Lower bounds from spin-reflection positivity for a 2×5 ladder in the extended Hubbard model

The 10 sites have one orbital each, and the 13 bonds are 1–2–3–4–5, 6–7–8–9–10, 1–6, 2–7, 3–8, 4–9 and 5–10. The Hamiltonian is H = −t Σ hᵢⱼ + U Σ nᵢ↑nᵢ↓ + V Σ (nᵢ − 1)(nⱼ − 1), where hᵢⱼ = Σσ (c†ᵢσ cⱼσ + h.c.) hops along a bond. Here t = 1, U = 3 and V = 1 on the bonds, so energies are in units of t.

E(M) is the lowest energy of this finite lattice model with 10 electrons and Sᶻ = M, that is, with total spin at least M. We certify these energies and the spin gap.

Bounds are rounded outwards (lower ones down, upper ones up), unless marked ≈. Differences and percentages come from the printed numbers, and errors marked < are rounded up.

Sites 1, 3, 5, 7 and 9 form one sublattice, against five in the other, and we start from half the difference, M = 0. Exchange particles and holes for the down spins, with a sign on one sublattice. A state becomes a 252×252 matrix W, indexed by the occupations a of five up electrons and b of five down holes. H acts as L(W) = TW + WT + D∘W, where T is the spinless hopping, ∘ multiplies entries, and D(a, b) = ½Σᵢⱼ Vᵢⱼ(aᵢ − bᵢ)(aⱼ − bⱼ) with Vᵢᵢ = 3. Moving one electron from site 1 to 2 costs D = 3 − 1 = 2. The matrix V has no eigenvalue below 0.26, so the cross term −a·Vb is minus a Gram matrix.

Replacing a Hermitian W by |W| can't raise that term and changes no other, so some lowest state has W₀ ⪰ 0 (Lieb). If W ≻ 0 and L(W) ⪰ eW, then E(0) tr(W₀W) = tr(W₀L(W)) ≥ e tr(W₀W). This matrix form of Barta's bound needs only 252×252 factorizations for 63,504 amplitudes. The one-electron levels are ±2.732, ±2, ±1, ±0.732 and 0 (twice). W = 1 has L(W) = 2T, so the lowest five give e ≈ 2×(−6.464) = −12.928. The best determinant found gives −8.08653 and a converged Lanczos vector −8.76567. Errors below are measured from the latter, as shares of the correlation energy between the two, 0.67914.

The matrix exp(−βT) is a projected spin-density-wave state, and multiplying its entries by exp(−gD), a Jastrow factor, keeps it positive. With tr W² = 1 and δ = 10⁻⁷ added to the diagonal, the largest e and the Rayleigh quotient bracket E(0) (a dash is below −100):

β | g = 0 | g = 0.05 | g = 0.1 | g = 0.2 | g = 0.3
0.3 | [−10.4, −6.2] | [−10.6, −5.8] | [−10.7, −5.5] | [−11.1, −4.7] | [−11.3, −4.0]
0.5 | [−10.5, −7.7] | [−9.9, −7.5] | [−9.9, −7.2] | [−10.4, −6.5] | [−10.7, −5.7]
0.7 | [−24, −8.15] | [−11.3, −8.15] | [−9.51, −8.03] | [−10.0, −7.5] | [−10.5, −6.8]
1.5 | [–, −7.99] | [−45, −8.38] | [−18.1, −8.59] | [−10.2, −8.60] | [−10.7, −8.22]
3 | [–, −7.6] | [−58, −8.16] | [−27, −8.47] | [−14.2, −8.66] | [−12.5, −8.45]
10 | [–, −7.5] | [–, −8.03] | [–, −8.37] | [–, −8.61] | [–, −8.43]

The best lower bound here, at β = 0.7 and g = 0.1, errs by 110%, and the best upper bound, at β = 3 and g = 0.2, by 16%. The latter state's own lower bound is worse than that of W = 1. Lanczos vectors grown from W = 1 needn't be positive, so δ is tuned for their lower bounds.

steps | least eigenvalue of W | δ | E(0) ≥ | error | E(0) ≤ | error
4 | −0.02 | 0.1 | −10.39 | 239% | −7.619 | 169%
8 | −0.005 | 0.1 | −9.68 | 135% | −8.663 | 15%
12 | −0.001 | 0.03 | −9.90 | 167% | −8.7588 | 1.0%
16 | −4×10⁻⁴ | 0.001 | −8.92 | 23% | −8.76480 | 0.13%
24 | −7×10⁻⁵ | 0.001 | −8.88 | 17% | −8.76562 | 0.0074%
32 | 2×10⁻⁵ | 10⁻⁵ | −8.7687 | 0.45% | −8.76567 | <0.002%

After 74 Lanczos steps, W's eigenvalues begin 0.692, 0.589, 0.145, 0.143 and 0.141. With δ = 10⁻⁷ it proves −8.76568 ≤ E(0) ≤ −8.76567, in 0.2 s. Other sectors go the same way.

M | size of W | free electrons | E(M) ≥ | E(M) ≤ | E(M) − E(M − 1)
0 | 252 | −12.928 | −8.7657 | −8.7656 | –
1 | 210 | −12.928 | −8.5831 | −8.5830 | [0.1825, 0.1827]
2 | 120 | −11.464 | −7.5785 | −7.5784 | [1.0045, 1.0047]
3 | 45 | −9.464 | −6.2243 | −6.2242 | [1.3541, 1.3543]
4 | 10 | −5.464 | −3.5442 | −3.5441 | [2.6800, 2.6802]
5 | 1 | 0.000 | 0.0000 | 0.0000 | [3.5441, 3.5442]

So the ground state is a singlet, and the lowest state of higher spin is 0.1825 to 0.1827 above it, against 0.000 for free electrons.